The magnetization curve of the spin-(½, 1, 1) Heisenberg diamond chain

Each cell n ∈ ℤ has spins aₙ, bₙ and cₙ of lengths ½, 1 and 1 (ħ = 1), and

H = H₀ − h Sᶻ_total, with H₀ = Σₙ [aₙ·bₙ + aₙ·cₙ + bₙ·aₙ₊₁ + cₙ·aₙ₊₁ + bₙ·cₙ].

Bound M, the ground state's Sᶻ per cell, for h ≥ 0.

Bounds on energies, M and h are rounded outwards (lower ones down, upper ones up). Widths come from the printed bounds.

Let e(h) be the ground-state energy per cell. At h = 3.2, the translates of

K = 0.75 a₁·b₁ + 0.25 a₂·b₂ + 0.75 a₁·c₁ + 0.25 a₂·c₂ + b₁·a₂ + c₁·a₂ + 1.25 b₁·c₁ − 0.25 b₂·c₂ − 1.5 aᶻ₁ − 1.7 aᶻ₂ − 3 bᶻ₁ − 0.2 bᶻ₂ − 3 cᶻ₁ − 0.2 cᶻ₂

add up to H. The lowest sectors of K begin at −5.776 for total Sᶻ = 1 (61 states), −6.048 for 2 (40), −6.3061 for 3 (19) and −6.199 for 4 (6). So e(3.2) ≥ −6.307.

Below, L ≤ e comes in the same way from clusters of up to seven spins, with the best added operator that cancels between translates. These are separate certificates, which are not printed, and L(3.2) = −6.2777 improves on the bound from K. A matrix-product state with ⟨H₀⟩ ≤ ε and magnetization m (both rounded safely) gives e ≤ U = ε − hm, rounded up. Reversing all spins shows that M ≥ 0 for h > 0. A ground state at h is a trial state at h′, so (h′ − h)M ≤ U(h) − L(h′), and the best h′ on each side gives the last column. A cluster certificate proves M = 2.5 for h > 5.001.

h | ε | m | U | L | proved M
0 | −2.49999 | 0 | −2.49999 | −2.50001 | within ±0.44
0.4 | −2.454 | 0.5 | −2.654 | −2.673 | 0.38 to 0.54
0.8 | −2.454 | 0.5 | −2.854 | −2.867 | 0.45 to 1.07
1.2 | −1.4742 | 1.5 | −3.2742 | −3.2798 | 1.01 to 1.51
1.6 | −1.4742 | 1.5 | −3.8742 | −3.8785 | 1.486 to 1.503
2 | −1.4742 | 1.5 | −4.4742 | −4.4777 | 1.4930 to 1.5030
2.4 | −1.4742 | 1.5 | −5.0742 | −5.0773 | 1.4953 to 1.5044
2.8 | −1.4742 | 1.5 | −5.6742 | −5.6773 | 1.496 to 1.507
3.2 | −1.4742 | 1.5 | −6.2742 | −6.2777 | 1.497 to 1.513
3.6 | −1.4742 | 1.5 | −6.8742 | −6.8794 | 1.49 to 1.62
4 | −0.7177 | 1.6929 | −7.4893 | −7.52 | 1.52 to 1.90
4.4 | 0.3149 | 1.9395 | −8.2189 | −8.246 | 1.74 to 2.14
4.8 | 1.4571 | 2.1872 | −9.0414 | −9.072 | 1.98 to 2.40
5.2 | 3 | 2.5 | −10 | −10 | 2.5

The trial states stay at m ≈ 1/2 (1/5 of saturation) from h = 0.4 to 0.8, but with U − L up to 0.019 there, M is held only loosely. The trial state at h = 0.4 has, averaged over n, ⟨aᶻₙ⟩ = −0.292, ⟨bᶻₙ⟩ = 0.396, ⟨cᶻₙ⟩ = 0.396, ⟨aₙ·bₙ⟩ = −0.363, ⟨aₙ·cₙ⟩ = −0.363, ⟨bₙ·aₙ₊₁⟩ = −0.363, ⟨cₙ·aₙ₊₁⟩ = −0.363 and ⟨bₙ·cₙ⟩ = −1.000.

The trial energy −1.4742 − 1.5h exceeds L(1.2) by at most 0.0056 and L(3.6) by at most 0.0052, so 1.5 − 0.0056/(h − 1.2) ≤ M ≤ 1.5 + 0.0052/(3.6 − h) in between. For 1.8 ≤ h ≤ 3, this keeps M within 1.490 to 1.509, where 3/2 is 3/5 of saturation. The trial state at h = 1.2 has, averaged over n, ⟨aᶻₙ⟩ = −0.390, ⟨bᶻₙ⟩ = 0.945, ⟨cᶻₙ⟩ = 0.945, ⟨aₙ·bₙ⟩ = −0.619, ⟨aₙ·cₙ⟩ = −0.619, ⟨bₙ·aₙ₊₁⟩ = −0.619, ⟨cₙ·aₙ₊₁⟩ = −0.619 and ⟨bₙ·cₙ⟩ = 1.000.

At h = 2.4, the rows 1.2 and 3.2 give (−3.2798 + 5.0742)/1.2 ≤ M ≤ (−5.0742 + 6.2777)/0.8. That interval depends on the cluster (a run of sites in the order a₁, b₁, c₁, a₂, …) as follows. The row a₁…c₂ beats the −6.307 of K on the same cluster, because K has only simple weights and no other added operator.

best of up to three clusters of each length, by the sum of both L | L(1.2) | L(3.2) | M(2.4) | width, as a part of saturation | time
a₁…a₂ | −3.567 | −6.352 | 1.25 to 1.60 | 14% | 0.09 s
a₁…b₂ | −3.507 | −6.331 | 1.30 to 1.58 | 11% | 0.2 s
a₁…c₂ | −3.30001 | −6.30001 | 1.478 to 1.533 | 2.2% | 0.5 s
first table (up to 7 spins) | −3.2798 | −6.2777 | 1.4953 to 1.5044 | 0.36% | 2 s

The rounded table can't prove an exactly flat plateau, but it limits how wide one can be. A state of magnetization M has ⟨H₀⟩ ≥ L + hM for every row of the first table. To be a ground state it must lie at or below every trial energy, which is possible only between the fields listed here for chosen values of M.

M | ⟨H₀⟩ ≥ | lowest h | highest h
1/2 | −2.467 | (−2.467 + 2.49999)/0.5 ≥ 0.06 | (−1.4742 + 2.467)/(1.5 − 0.5) ≤ 1.00
3/2 | −1.4773 | (−1.4773 + 2.454)/(1.5 − 0.5) ≥ 0.97 | (−0.7177 + 1.4773)/(1.6929 − 1.5) ≤ 3.94